Frustrating spins 2 on a strip of 3 edge-sharing triangles

All 5 sites have spin s = 2. H = Σ J Sᵢ·Sⱼ over 7 bonds:
J = 4 on 1–3, 3–5
J = 3 on 2–3, 3–4
J = x on 1–2, 2–4, 4–5
As x rises from 0, bound the first point x* at which the ground state's total spin changes.

Bounds are rounded outwards (lower ones down, upper ones up), and the intercepts and slopes of the states' lines are rounded up. Percentages come from the printed bounds.

Write H = A + xB. For x ≤ 0, Lieb–Mattis applies to the sublattices {1,2,4,5} and {3}, of spins 4×2 = 8 and 2, so S = 6. Let E be the lowest energy with S = 6, and F that of the other 10 sectors. Certified diagonalization (<0.1 s) gives, at x = 0:
S | multiplets | energy ≥ | slope ⟨B⟩ ≤
2 | 65 | −40.001 | −5.999
3 | 70 | −45.666 | −3.009
4 | 64 | −51.432 | 0.987
5 | 51 | −57.258 | 5.984
6 | 35 | −63.122 | 11.983
7 | 20 | −38.710 | 11.971
8 | 10 | −10.738 | 11.967
9 | 4 | 20.822 | 11.975
The 3 sectors left out have energy ≥ −34.001.

Split B into solvable pieces, with S(…) summing spins:
  0.5 S₂·S(1,4) ≥ −0.5×2×(4 + 1) = −5; likewise S₄·S(2,5)
  0.5 S₁·S₂ ≥ −0.5×2×(2 + 1) = −3; likewise S₄·S₅
Pairs in several pieces get their full J: 2×0.5 = 1 on 1–2, 2–4 (and pairs equivalent by symmetry). So B ≥ −2×5 − 2×3 = −16. By Weyl, F ≥ −57.258 − 16x while E's state at x = 0 gives E ≤ −63.121 + 11.983x, so x* ≥ 5.863/27.983 ≥ 0.209.

E and F are concave, so they lie above their chords and below their states' lines ⟨A⟩ + x⟨B⟩. The spin holds while one of E's lines is under F's chords, and has changed once one of F's lines is under E's chords. A coarse scan first finds the spin changed at x = 1.5, so start there.
x = 1.5: E ≥ −45.156 with line −63.112 + 11.972x, and F ≥ −52.753 (S = 3) with line −44.908 − 5.229x.
  −63.121 + 11.983x minus F's chord is −5.863 at 0 and 7.6065 at 1.5, so x* ≥ 1.5×5.863/13.4695 ≥ 0.65.
  S = 5's line from x = 0, −57.257 + 5.984x, minus E's chord is 5.865 at 0 and −3.125 at 1.5, so x* ≤ 1.5×5.865/8.99 ≤ 0.98.
x = 0.8: E ≥ −53.538 with line −63.119 + 11.978x, and F ≥ −52.904 (S = 5) with line −57.1 + 5.246x.
  [0, 0.8] is safe: at worst, at 0.8, −53.536 < −52.904.
  −63.119 + 11.978x minus F's chord is −0.6326 at 0.8 and 7.601 at 1.5, so x* ≥ 0.8 + 0.7×0.6326/8.2336 ≥ 0.853.
  −57.1 + 5.246x minus E's chord is 0.6348 at 0.8 and −4.075 at 1.5, so x* ≤ 0.8 + 0.7×0.6348/4.7098 ≤ 0.895.
x = 0.91: E ≥ −52.221 with line −63.119 + 11.977x, and F ≥ −52.328 (S = 5) with line −57.086 + 5.23x.
  −63.119 + 11.977x minus F's chord is −0.6334 at 0.8 and 0.10807 at 0.91, so x* ≥ 0.8 + 0.11×0.6334/0.74147 ≥ 0.8939.
  −57.086 + 5.23x minus E's chord is 0.636 at 0.8 and −0.1057 at 0.91, so x* ≤ 0.8 + 0.11×0.636/0.7417 ≤ 0.8944.

So 0.8939 ≤ x* ≤ 0.8944. The width is 0.056% of the lower end, and Weyl's bound reached 23% of that end. To first order in x, S = 5 would cross at (−57.258 + 63.122)/(11.983 − 5.984) ≈ 0.977. Classical spins start to cant near 0.911. Further diagonalization finds a ground state with S = 5 at x = 0.897; S = 3 at x = 1.5; S = 1 at x = 3; S = 0 at x = 4.5, 6 and 9; S = 1 at x = 15; S = 2 at x = 30.